3 to 18 fermions held together by a power-law potential

N identical fermions move in the three-dimensional continuum at zero total momentum, with H = Σpᵢ²/2m + Σv(rᵢⱼ) over all pairs and v(r) = r⁴. Units are ħ = m = 1. All have the same spin. Bound the bottom E of the spectrum for N = 3, 6, 8 and 18.

Bounds are rounded outwards (lower ones down, upper ones up), with each boson energy in the summary rounded up. Gaps come from the printed numbers.

Pairs. At zero total momentum H is the sum over pairs of ap² + v with a = 2/N (Hall–Post), so an even pair is above that operator's lowest even level, and an odd pair above its lowest odd one. Here every pair is odd.
Stars. H is also half the sum, over each choice of a central particle, of the others moving independently around it in ap² + v with a = 1/(N − 1) (Lévy-Leblond). They must fill its levels by Pauli's rule. Let Fₙ be the sum of the lowest n states; labels such as 1p count the levels within a partial wave. A spin state with n particles then contributes [(N − n)Fₙ + nFₙ₋₁]/2.
Upper bounds come from determinants of oscillator orbitals, the lowest being exp(−r²/2s), filled in the order x, y, z, xx, xy, xz, yy, …. With Q quanta, their internal kinetic energy is (Q + (3/2)(N − 1))/2s, and their potential energy is a sum of Talmi integrals Iₖ, the means of v in the densities r²ᵏ exp(−r²/2s). As v is convex in r², any tangent α + λr² lies below it, and that solvable problem bounds E from the same side (envelope theory).

N = 3. At a = 2/3 the even and odd levels are at least 2.899 and 5.424. So E ≥ 3 × 5.424 ≥ 16.27. At a = 1/2 the lowest states are at or above 2.393 (1s) and 4.478 (1p ×3), so E ≥ 1.5 F₂ = 1.5 × 6.871 ≥ 10.30. The determinant has Q = 2 and ⟨H⟩ = 2.5/s + 3I₁. At s = 0.228, I₀, I₁, … ≈ 0.77976, 1.8194, so ⟨H⟩ ≈ 10.965 + 5.458 and E ≤ 16.43. The tangent at r = 1.13 has α ≈ −1.630 and λ ≈ 2.554, so E ≥ 3α + 5√(6λ) ≥ 14.68.

N = 6. At a = 1/3 the even and odd levels are at least 1.826 and 3.417. So E ≥ 15 × 3.417 ≥ 51.25. At a = 1/5 the lowest states are at or above 1.299 (1s), 2.431 (1p ×3) and 3.708 (1d ×5), so E ≥ 3 F₅ = 3 × 12.300 ≥ 36.90. The determinant has Q = 7 and ⟨H⟩ = 7.25/s + (29/2)I₁ − 5I₂ + (11/2)I₃. At s = 0.17, I₀, I₁, … ≈ 0.43350, 1.0115, 1.8207, 2.8611, so ⟨H⟩ ≈ 42.65 + 21.30 and E ≤ 63.95. The tangent at r = 1.06 has α ≈ −1.262 and λ ≈ 2.247, so E ≥ 15α + 14.5√(12λ) ≥ 56.36.

N = 8. At a = 1/4 the even and odd levels are at least 1.507 and 2.820. So E ≥ 28 × 2.820 ≥ 78.96. At a = 1/7 the lowest states are at or above 1.038 (1s), 1.942 (1p ×3) and 2.962 (1d ×5), so E ≥ 4 F₇ = 4 × 15.750 ≥ 63.00. The determinant has Q = 11 and ⟨H⟩ = 10.75/s + (105/4)I₁ − (25/2)I₂ + (57/4)I₃. At s = 0.152, I₀, I₁, … ≈ 0.3465600, 0.8086400, 1.455552, 2.287296, so ⟨H⟩ ≈ 70.7237 + 35.6264 and E ≤ 106.36. The tangent at r = 1.03 has α ≈ −1.1255 and λ ≈ 2.1218, so E ≥ 28α + 21.5√(16λ) ≥ 93.75.

N = 18. At a = 1/9 the even and odd levels are at least 0.878 and 1.642. So E ≥ 153 × 1.642 ≥ 251.2. At a = 1/17 the lowest states are at or above 0.574 (1s), 1.075 (1p ×3), 1.639 (1d ×5), 1.761 (2s) and 2.257 (1f ×7), so E ≥ 9 F₁₇ = 9 × 29.554 ≥ 265.9. The determinant has Q = 39 and ⟨H⟩ = 32.25/s + (8325/64)I₁ − (2199/16)I₂ + (7091/32)I₃ − (2195/16)I₄ + (4861/64)I₅. At s = 0.107, I₀, I₁, … ≈ 0.171735, 0.400715, 0.721287, 1.13345, 1.63721, 2.23255, so ⟨H⟩ ≈ 301.40 + 149.12 and E ≤ 450.6. The tangent at r = 0.963 has α ≈ −0.86001 and λ ≈ 1.8547, so E ≥ 153α + 64.5√(36λ) ≥ 395.4.

Summary. The first bound puts every pair in the even level. The gap is between the best lower bound and the upper one, relative to the trial state's kinetic energy.
N | no Pauli rule | parity | stars | envelope | upper bound | gap
3 | 8.69 | 16.27 | 10.30 | 14.68 | 16.43 | 1.5% (parity)
6 | 27.39 | 51.25 | 36.90 | 56.36 | 63.95 | 18% (envelope)
8 | 42.19 | 78.96 | 63.00 | 93.75 | 106.36 | 18% (envelope)
18 | 134.3 | 251.2 | 265.9 | 395.4 | 450.6 | 18% (envelope)
Subtracting the energy of a Gaussian state of as many bosons proves that antisymmetry costs at least 16.27 − 8.81 = 7.46 for N = 3, 56.36 − 27.75 = 28.61 for N = 6, 93.75 − 42.76 = 50.99 for N = 8 and 395.4 − 136.1 = 259.3 for N = 18.